Ground state of 19 particles with the Yukawa repulsion exp(−2r)/r on a cone

19 identical classical particles lie on the cone z = 2ρ, ρ ≤ 1 (ρ is the distance from the z axis). Each of the 171 pairs adds v = exp(−2r)/r, with r the straight-line distance. Enclose the lowest energy E₀ over all configurations.

Bounds, including the cost of any other n, are rounded outwards (lower ones down, upper ones up). Gaps come from the printed bounds, and shares of the gap are rounded so that they add up.

The tangent in r² at r = 1.82 gives v ≥ 0.047888 − 0.010103r² (rounded outwards). All points lie in a ball of squared radius 1.5625, so Σ_pairs r² ≤ 564.0625, and E₀ ≥ 2.4. A regular 19-gon at ρ = 1 has the distances 0.329, 0.649, 0.952, 1.228, 1.471, 1.674, 1.832, 1.939, 1.993. Unrounded, they give v = 1.57, 0.420, 0.157, 0.0698, 0.0358, 0.0210, 0.0140, 0.0107, 0.00932, so E₀ ≤ 43.9.

The best of 600 numerical descents (point group C1), with its particles grouped by place on the meridian, and with distances and energies from the unrounded positions:
particles | ρ | z | azimuths φ (°) | nearest r | Σv within
1 | 0 | 0 | – | 0.652 | 0
1 | 0.292 | 0.584 | 146 | 0.611 | 0
2 | 0.37 to 0.4 | 0.73 to 0.81 | 19 264 | 0.61 to 0.64 | 0.4113
5 | 0.66 to 0.69 | 1.31 to 1.38 | 20 91 161 230 309 | 0.72 to 0.75 | 1.5864
10 | 1 | 2 | 0 37 73 108 144 180 215 252 288 324 | 0.61 | 5.9210
Pairs between rows add 0.4156 (1 with 2), 0.4189 (1 with 3), 0.1613 (1 with 4), 0.0511 (1 with 5), 0.9245 (2 with 3), 0.6585 (2 with 4), 0.1794 (2 with 5), 1.8241 (3 with 4), 0.5325 (3 with 5), 4.8794 (4 with 5). The total, verified and rounded up, gives E₀ ≤ 17.964.

Let K(x, x′) = Σ_m K_m(s, s′) cos m(φ − φ′), s being the place on the meridian. If each K_m is a positive semidefinite form in a few functions of s, then Σ_ij K, with i = j included, is a sum of squares. Subtracting it and sharing the one-body terms among the pairs gives E₀ ≥ 171 min [v − 2K(x, x′) + W(x) + W(x′)] with W = −K(x, x)/18. With functions adapted to the trial configuration above, a semidefinite program picks K at sampled positions, and the minimum is then bounded rigorously on small cells that cover all positions. Its dual, the relaxed optimum, is a pair distribution that no configuration need have. The table gives its (uncertified) particle count and mean z in zones cut midway between the rows above, omitting zones with under 0.01 and merging neighbours whose means nearly coincide. Gaps are relative to 19a|v′(a)| = 20.3, with a = 0.612 the median nearest distance.
functions for m = 0, 1, … | relaxed optimum | lower bound | gap | seconds
5 2 1 | 1.25 at ≈0, 0.04 at 0.51, 2.57 at 0.93, 0.35 at 1.21, 14.79 at 1.99 | 10.04 | 39% | 3.8
6 3 2 2 1 | 1.31 at ≈0, 0.23 at 0.41, 3.09 at 0.91, 2.3 at 1.31, 12.07 at 2 | 15.30 | 13% | 4.0
8 6 4 3 2 2 1 1 | 1.06 at ≈0, 1.97 at 0.63, 0.25 at 0.83, 5.09 at 1.29, 10.63 at 2 | 17.575 | 1.9% | 4.2
11 8 7 6 5 4 3 2 2 1 1 | 1 at ≈0, 2.45 at 0.66, 5.19 at 1.31, 10.36 at 2 | 17.897 | 0.33% | 8.9
13 12 11 9 8 7 6 5 5 4 3 2 2 1 1 | 1 at ≈0, 2.47 at 0.66, 5.17 at 1.31, 10.36 at 2 | 17.904 | 0.30% | 19

A harmonic costs nothing on a thin ring where its own sum vanishes. On the trial's largest row, the unrounded angles give Σ_ij cos m(φ − φ′) = 0.002, 0.002, 0.0004, 0.002, 0.04, 0.003, 0.003, 0.02, 0.19, 99.27, 0.27, 0.07, 0.01, 0.03 for m = 1 to 14. Of the best kernel's gap of 0.060 (with shares from unrounded values), 50% is the trial's Σ_ij K, led by m = 0 (20%), m = 3 (10%), m = 1 (7%) and m = 4 (5%). Passing from sampled positions to whole cells loses 20%, and the rest is pairs above the minimum.

The number n of particles with z < 1.6875 is 9 in the trial and 8.64 in the best kernel's relaxed optimum. Once n is fixed, pairs with two, one or no particles there can have separate minima. For n = 9 a new kernel gives 36 × 0.111276 + 90 × 0.107144 + 45 × 0.095217 ≥ 17.933. One more kernel is made for n = 0 to 8 together and one for n = 10 to 19 together (61 s in all), and each n takes the best bound from any kernel, the earlier ones included:
n | E, at least
0 to 6 | 18.728
7 | 18.382
8 | 18.008
9 | 17.933
10 | 18.283
11 | 18.788
12 to 19 | 19.252
Every ground state thus has n = 9, and any other n costs at least 0.044 more. In all, 17.933 ≤ E₀ ≤ 17.964, a gap of 0.15% against the tangent's 77%.